Replacing the long-range repulsion in an acyclic C₁₂H₁₄ non-Kekulé diradical by a short-range lower bound

The molecule is C₁₂H₁₄, with the SMILES [CH2]C=CC(=CC=CC=C)C([CH2])=C. Its 12 carbons, numbered in that order, have one π orbital each, and the 11 bonds are 1–2–…–9, 10–11, 4–10 and 10–12. The Hamiltonian is H = −t Σ hᵢⱼ + U Σ nᵢ↑nᵢ↓ + Σ Vᵢⱼ(nᵢ − 1)(nⱼ − 1), where hᵢⱼ = Σσ (c†ᵢσ cⱼσ + h.c.) hops along a bond. Here t = 2.4 eV and U = 11.13 eV. The geometry is idealized as flat, with bonds of 1.4 Å and 120° angles; 1–2–3–4, 2–3–4–5, 10–4–5–6, 3–4–10–11, 4–5–6–7, 5–6–7–8 and 6–7–8–9 are trans. The last sum has each pair of atoms once. At r Å apart, Vᵢⱼ is the Mataga–Nishimoto form U/(1 + Ur/14.4) rounded to 0.01 eV, which at the shortest distances gives 5.35 eV at 1.40 Å, 3.87 eV at 2.425 Å and 3.52 eV at 2.80 Å.

E₀ is the lowest energy of this finite Pariser–Parr–Pople model with 12 π electrons. How much of the repulsion can a short-range model keep, while staying below it as an operator?

Bounds are rounded outwards (lower ones down, upper ones up), and the uniform repulsion W is rounded down. Errors come from the printed numbers.

Up to one-body terms the repulsion is ½Σᵢⱼ Vᵢⱼnᵢnⱼ, with Vᵢᵢ = U. Some of its rows are:
atom 1: 11.13, 5.35, 3.87, 2.88, 2.34, 2.27, 1.87, 1.74, 1.49, 2.62, 2.09, 2.88
atom 2: 5.35, 11.13, 5.35, 3.87, 2.88, 2.62, 2.09, 1.87, 1.58, 3.52, 2.62, 3.87
atom 3: 3.87, 5.35, 11.13, 5.35, 3.87, 3.52, 2.62, 2.27, 1.87, 3.87, 2.88, 3.52
atom 4: 2.88, 3.87, 5.35, 11.13, 5.35, 3.87, 2.88, 2.34, 1.95, 5.35, 3.87, 3.87
atom 5: 2.34, 2.88, 3.87, 5.35, 11.13, 5.35, 3.87, 2.88, 2.34, 3.87, 3.52, 2.88
atom 6: 2.27, 2.62, 3.52, 3.87, 5.35, 11.13, 5.35, 3.87, 2.88, 2.88, 2.62, 2.34

Put xᵢ = nᵢ − 1, so that Σxᵢ = 0; all eigenvalues below are on such neutral vectors. If V − W is positive semidefinite on them, dropping ½x·(V − W)x can only lower the energy. This is Onsager's argument, and it leaves the repulsion W and a one-body potential. The simpler model's ground state, tried in the full H, also gives an upper bound. A uniform on-site W can be as large as V's least eigenvalue, 4.586 eV, whose charge pattern is (0.05, −0.16, 0.35, −0.61, 0.36, −0.21, 0.08, −0.02, 0.004, 0.49, −0.19, −0.14). With W = 4.58 eV, the dropped term's mean in H's numerical ground state is spread over V's eigenvectors as follows.

eigenvalue v | ⟨x²⟩ along it | ½(v − 4.58)⟨x²⟩
4.586 | 0.5265 | 0.002
5.015 | 0.4827 | 0.105
5.126 | 0.4619 | 0.126
5.320 | 0.4373 | 0.162
5.835 | 0.3944 | 0.247
6.469 | 0.2808 | 0.265
7.180 | 0.2107 | 0.274
7.779 | 0.1899 | 0.304
10.523 | 0.0925 | 0.275
12.202 | 0.0686 | 0.261
17.468 | 0.0324 | 0.209

A small semidefinite program then chooses, for each of three ranges, a W that is positive semidefinite on neutral vectors and makes that mean nearly least, and V − W ⪰ 0 is checked exactly after rounding. The longest-ranged W is not shown. The table has each entry where some W isn't 0.

atom or pair | V | W on-site | W up to one bond
1 | 11.13 | 6.79 | 7.38
2 | 11.13 | 4.14 | 6.11
3 | 11.13 | 5.18 | 5.92
4 | 11.13 | 4.06 | 5.87
5 | 11.13 | 5.08 | 6.29
6 | 11.13 | 4.21 | 6.01
7 | 11.13 | 5.49 | 5.28
8 | 11.13 | 4.08 | 6.56
9 | 11.13 | 6.91 | 8.11
10 | 11.13 | 3.62 | 6.41
11 | 11.13 | 6.38 | 6.69
12 | 11.13 | 6.82 | 6.52
1–2 | 5.35 | 0 | 1.27
2–3 | 5.35 | 0 | 0.61
3–4 | 5.35 | 0 | 0.67
4–5 | 5.35 | 0 | 0.82
4–10 | 5.35 | 0 | 0.79
5–6 | 5.35 | 0 | 0.94
6–7 | 5.35 | 0 | 0.50
7–8 | 5.35 | 0 | 0.42
8–9 | 5.35 | 0 | 1.76
10–11 | 5.35 | 0 | 1.02
10–12 | 5.35 | 0 | 1.19

Each interacting model's energy is certified by Barta's inequality in Lieb's cone of spin-reflection-positive states, in about 7.0 s. The best determinant found, which breaks spin symmetry with |n↑ − n↓| up to 0.78, gives −17.759 eV, which is 2.093 eV above the last row's upper bound. Errors are measured from that bound, as shares of this correlation energy.

W | largest eigenvalue of V − W | dropped term's mean in H's state | Σ⟨nᵢ↑nᵢ↓⟩ in the simpler model | E₀ ≥ | E₀ ≤ | lower bound's error
none (Hartree) | 17.47 | 9.507 | degenerate | −33.189 | – | 637%
uniform on-site | 12.89 | 2.230 | 1.89 | −22.407 | −19.445 | 122%
on-site | 12.33 | 1.549 | 1.78 | −21.610 | −19.592 | 84%
up to one bond | 9.51 | 0.801 | 1.70 | −20.715 | −19.780 | 41%
up to two bonds | 5.62 | 0.439 | 1.64 | −20.312 | −19.830 | 22%
all of V | 0.00 | 0.000 | 1.59 | −19.853 | −19.852 | –

Cutting V off in the fluctuations x, while keeping the one-body potential, isn't safe. Taking U alone or U and the bonds' Vᵢⱼ as W leaves least eigenvalues of −6.54 and −7.75 eV in V − W, and gives energies of about −13.586 and −19.811 eV, both above E₀.